Bounds on the pair-binding energy of a 12-site piece of the triangular lattice in the attractive Hubbard model

The sites, with one orbital each, lie on a triangular grid:

     1   2
   3       4   5
 6   7   8       9
          10  11
            12

The 15 nearest-neighbour bonds are 1–2, 4–5, 6–7–8, 10–11–12, 1–3, 2–4, 3–6, 3–7, 4–8, 5–9, 8–10, 9–11 and 10–12. The Hamiltonian is H = −t Σ hᵢⱼ + U Σ nᵢ↑nᵢ↓, where hᵢⱼ = Σσ (c†ᵢσ cⱼσ + h.c.) hops along a bond. Here t = 1 and U = −3, so energies are in units of t.

E(N) is the lowest energy of this finite lattice model with N electrons and any spin. We bound Δ = E(14) + E(12) − 2E(13).

Bounds are rounded outwards (lower ones down, upper ones up). Differences and percentages come from the printed numbers.

The one-electron levels are −2.6178, −2.2143, −1.6562, −1.0783, −1, 0.3001, 0.5392, 1, 1.2020, 1.5411, 1.6751 and 2.3091, so 13 free electrons leave an open shell, with one in the orbital at 0.5392. Site by site, the frontier orbital is (0.26, −0.47, 0.34, 0, 0.47, −0.22, −0.22, 0, −0.26, 0.22, −0.34, 0.22) at 0.5392.

energy | N = 12 | N = 13 | N = 14 | second difference
free electrons | −16.5330 | −15.9938 | −15.4546 | 0.0000
least interaction energy | −18 | −18 | −21 | −3
best determinant found (upper bounds) | −26.339 | −27.045 | −28.710 | −0.959
Lanczos vector (upper bounds) | −27.641 | −28.310 | −29.900 | −0.921

The Lanczos vectors have spins 0, 1/2 and 0. To prove Δ < 0, a lower bound on E(13) must exceed the mean of its neighbours' upper bounds, −28.7705. For each N we minimize ⟨H⟩ over moments for which ⟨A†B⟩ is a positive semidefinite matrix and ⟨A†(Σnᵢ − N)⟩ = 0, averaging over the symmetry (1↔9, 2↔5, 3↔11, 6↔12, 7↔10), and verify the dual solution in interval arithmetic. For N = 13 every multiplet has a member with total Sᶻ = ½, so that is fixed too. Rung 0 draws A and B from 1, cᵢσ, nᵢ, nᵢ↑nᵢ↓, cᵢ↑cᵢ↓ and the spins Sᵢ, and each later rung adds a family, all together with adjoints, spin-rotated images and i ↔ j.

rung | added | most moments | seconds | E(12) ≥ | E(13) ≥ | E(14) ≥ | Δ ≥ | Δ ≤
0 | – | 474 | 0.3 | −34.533 | −33.994 | −36.455 | −14.368 | 10.447
1 | nᵢ↓cᵢ↑ on the 12 sites | 680 | 0.5 | −28.732 | −29.530 | −30.909 | −3.021 | 1.519
2 | c†ⱼ↓cᵢ↑cᵢ↓ on the 15 bonds | 1668 | 2.7 | −28.542 | −29.336 | −30.728 | −2.650 | 1.131
3 | nᵢcⱼ↑ on the 15 bonds | 3316 | 14 | −28.017 | −28.815 | −30.222 | −1.619 | 0.089

No rung decides the sign of Δ, which the trial states put at −0.921. The last brackets on the three energies are 0.376, 0.505 and 0.322 wide, which makes that on Δ 1.708 wide, or 185% of the trial states' |Δ|.

Rung 2 gives these bounds when it is told less about the sector. With only the mean number fixed, it admits an equal mixture of 12 and 14 electrons, so no list of operators could prove Δ < 0.

rung 2 with | E(12) ≥ | E(13) ≥ | E(14) ≥ | Δ ≥ | Δ ≤
no condition on Sᶻ | −28.542 | −29.698 | −30.728 | −2.650 | 1.855
only ⟨Σnᵢ⟩ = N | −28.542 | −29.698 | −30.728 | −2.650 | 1.855

These are some of the last rung's uncertified moments, with the symmetry-averaged trial states' in brackets.

moment | N = 12 | N = 13 | N = 14
⟨n₁⟩ | 1.250 (1.333) | 1.284 (1.360) | 1.389 (1.477)
⟨n₂⟩ | 1.016 (0.931) | 1.228 (1.227) | 1.406 (1.526)
⟨n₃⟩ | 0.811 (0.753) | 0.917 (0.823) | 0.939 (0.867)
⟨n₄⟩ | 1.065 (1.126) | 1.065 (1.043) | 1.051 (0.940)
⟨n₆⟩ | 0.954 (0.984) | 1.047 (1.132) | 1.196 (1.189)
⟨n₇⟩ | 0.796 (0.743) | 0.858 (0.722) | 0.870 (0.751)
⟨n₈⟩ | 1.282 (1.386) | 1.267 (1.431) | 1.348 (1.439)
Σ⟨nᵢ↑nᵢ↓⟩ | 4.403 (4.310) | 4.811 (4.618) | 5.514 (5.430)

Around other electron numbers, rung 2 gives:

N | E(N) ≥ | E(N) ≤ | Δ ≥ | trial Δ | Δ ≤
9 | −23.386 | −22.542 | – | – | –
10 | −25.641 | −25.085 | 0.038 | 1.660 | 2.772
11 | −26.746 | −25.968 | −2.247 | −0.790 | 0.766
12 | −28.542 | −27.641 | −0.800 | 1.004 | 2.806
13 | −29.336 | −28.310 | −2.650 | −0.921 | 1.131
14 | −30.728 | −29.900 | −0.882 | 1.259 | 2.915
15 | −31.346 | −30.231 | −2.727 | −1.066 | 1.164
16 | −32.461 | −31.628 | −1.021 | 1.163 | 2.829
17 | −32.931 | −31.862 | – | – | –